An off-centre donor in a parabolic well

The confinement has ω_z = 0.25. In effective atomic units and without spin, H = ½p² + 0.03125(z − 2)² − 1/r. Enclose E, the lowest level with L_z = m = 2, in the 3D continuum.

Bounds, including intermediate ones, are rounded outwards (lower ones down, upper ones up). Gaps and percentages come from the printed numbers.

Expanded, H = H₀ − 1/r with H₀ = ½p² + 0.03125z² − 0.125z + 0.125. Its spectrum in the sector starts at E₀ = 0.5·0.25 = 0.125.

Dropping the harmonic terms leaves the Coulomb level n = 3, so E ≥ −1/18. Giving 0.345p² to the attraction puts its level n = 3 at −(1/18)/0.69. Then H₀ − 0.345p² starts at 0.125·√0.31 ≥ 0.06959. Together, E ≥ −0.01093. From above, the trial function r² e^(−λr) with nℓ = 3d has ⟨H⟩ = 0.5λ² − (1/3)λ + 0.125 + 0.0625/λ², and λ = 0.7 gives E ≤ 0.26422.

To prove E ≥ ε, show that H − ε has no negative eigenvalue. For a share t of the kinetic energy, write H − ε = [t(p² + λ²)/2 − 1/r] + W. The bracket is diagonal in the Sturmians, which are Coulomb functions with the common exponent λ and ⟨1/r⟩ = 1. Its entries are tλn − 1, with n = radial nodes + ℓ + 1, so only the first few are negative. If W ≥ 0, then W ≥ WP(PWP)⁻¹PW for any projector P (Aronszajn), and with P on a few Sturmians that leaves a finite matrix. For one function φ, with w = ⟨s, Wφ⟩ on each Sturmian s, the determinant changes sign, so that one negative eigenvalue is lifted, if ⟨φ, Wφ⟩ + Σw²/(tλn − 1) < 0. Sturmians left out of a table have w = 0.

Take t = 0.62, λ = 0.5 and ε = −0.001. Then H₀ − 0.31p² starts at 0.125·√0.38 ≥ 0.077055. That is at least ε + tλ²/2 = 0.0765, so W ≥ 0. For the single Sturmian φ with nℓ = 3d,
  Wφ = [0.57/r + 0.001 + 0.03125z² − 0.125z]φ.
The table has each operator's element between s and φ at λ = 1. By scaling, w is their sum with the weights 0.001/0.5 = 0.002, 0.03125/0.5³ = 0.25 and −0.125/0.5² = −0.5, plus 0.57 for s = φ.
s (nℓ) | overlap | z² | z | w | tλn − 1 | w²/(tλn − 1)
3d | 3 | 6 | 0 | 2.076 | −0.07 | −61.57
4d | −√6/2 | −3√6 | 0 | −1.840 | 0.24 | 14.11
4f | 0 | 0 | 2√6 | −2.449 | 0.24 | 24.99
5d | 0 | 6√21/7 | 0 | 0.9820 | 0.55 | 1.753
5f | 0 | 0 | −√3 | 0.8660 | 0.55 | 1.364
5g | 0 | 30√7/7 | 0 | 2.835 | 0.55 | 14.61
6d | 0 | −3√14/14 | 0 | −0.2004 | 0.86 | 0.04670
6g | 0 | −3√70/7 | 0 | −0.8964 | 0.86 | 0.9343
The last column and ⟨φ, Wφ⟩ = 2.076 add up to −1.7 < 0. That lifts the bracket's only negative entry, so E ≥ −0.001.

Now P takes all Sturmians with n ≤ N. The upper bound is Rayleigh–Ritz's in the same shells, with its own λ, and both are checked in interval arithmetic.
N | functions | λ | t | lower | upper | gap/binding | seconds, given λ
3 | 1 | 0.5 | 0.62 | −0.001 | 0.27 | 3.9 | 0.01
4 | 3 | 0.8 | 0.29 | 0.010 | 0.121 | 1.6 | 0.01
5 | 6 | 0.65 | 0.37 | 0.021 | 0.115 | 1.4 | 0.01
7 | 15 | 0.65 | 0.33 | 0.031 | 0.078 | 0.68 | 0.01
9 | 28 | 0.8 | 0.22 | 0.039 | 0.0653 | 0.38 | 0.02
12 | 55 | 1 | 0.137 | 0.0473 | 0.0583 | 0.16 | 0.03
16 | 105 | 1 | 0.127 | 0.0527 | 0.05645 | 0.054 | 0.05
22 | 210 | 1.2 | 0.088 | 0.05547 | 0.055972 | 0.0073 | 0.09
30 | 406 | 1.2 | 0.088 | 0.055883 | 0.0559165 | 4.8e-4 | 0.4
38 | 666 | 1.5 | 0.058 | 0.0559118 | 0.0559140 | 3.2e-5 | 1
The binding energy obeys 0.0690860 ≤ E₀ − E ≤ 0.0690882, and relative gaps use its lower end. The earlier lower bounds fall short of the best upper one by 161% (free atom), 96.8% (shared kinetic energy) and 82% (one-function projection). For a host like GaN (mass 0.22, permittivity 9.5) the energy unit is 66.3 meV, so this level lies about 4.58 meV below E₀.

Keeping only the lowest angular momenta, at N = 22 and the same λ, with t searched afresh:
max ℓ | its weight in ψ at N = 38 (uncertified) | lower | upper
2 | 0.6022 | −0.05 | 0.26
3 | 0.1646 | −0.009 | 0.113
4 | 0.0769 | −0.001 | 0.110
5 | 0.0852 | 0.020 | 0.078
6 | 0.0126 | 0.022 | 0.077

The best Ritz function's moments (uncertified), with the first trial's in brackets, are ⟨1/r⟩ ≈ 0.126 (0.233), ⟨x² + y²⟩ ≈ 88.9 (24.5), ⟨z²⟩ ≈ 5.67 (4.08) and ⟨z⟩ ≈ 1.92 (0).

Other levels, bounded the same way:
sector | level | lower | upper | level − E ≥ | ≤
m = 0 | 1 | −0.369624 | −0.369622 | −0.425538 | −0.425533
m = 1 | 1 | −0.017667 | −0.017666 | −0.073581 | −0.073577

Varying the offset, which leaves E₀ the same:
offset | binding at least | at most
0.2 | 0.074819 | 0.074834
1.2 | 0.072566 | 0.072582
2 | 0.069086 | 0.069089
2.6 | 0.066025 | 0.066078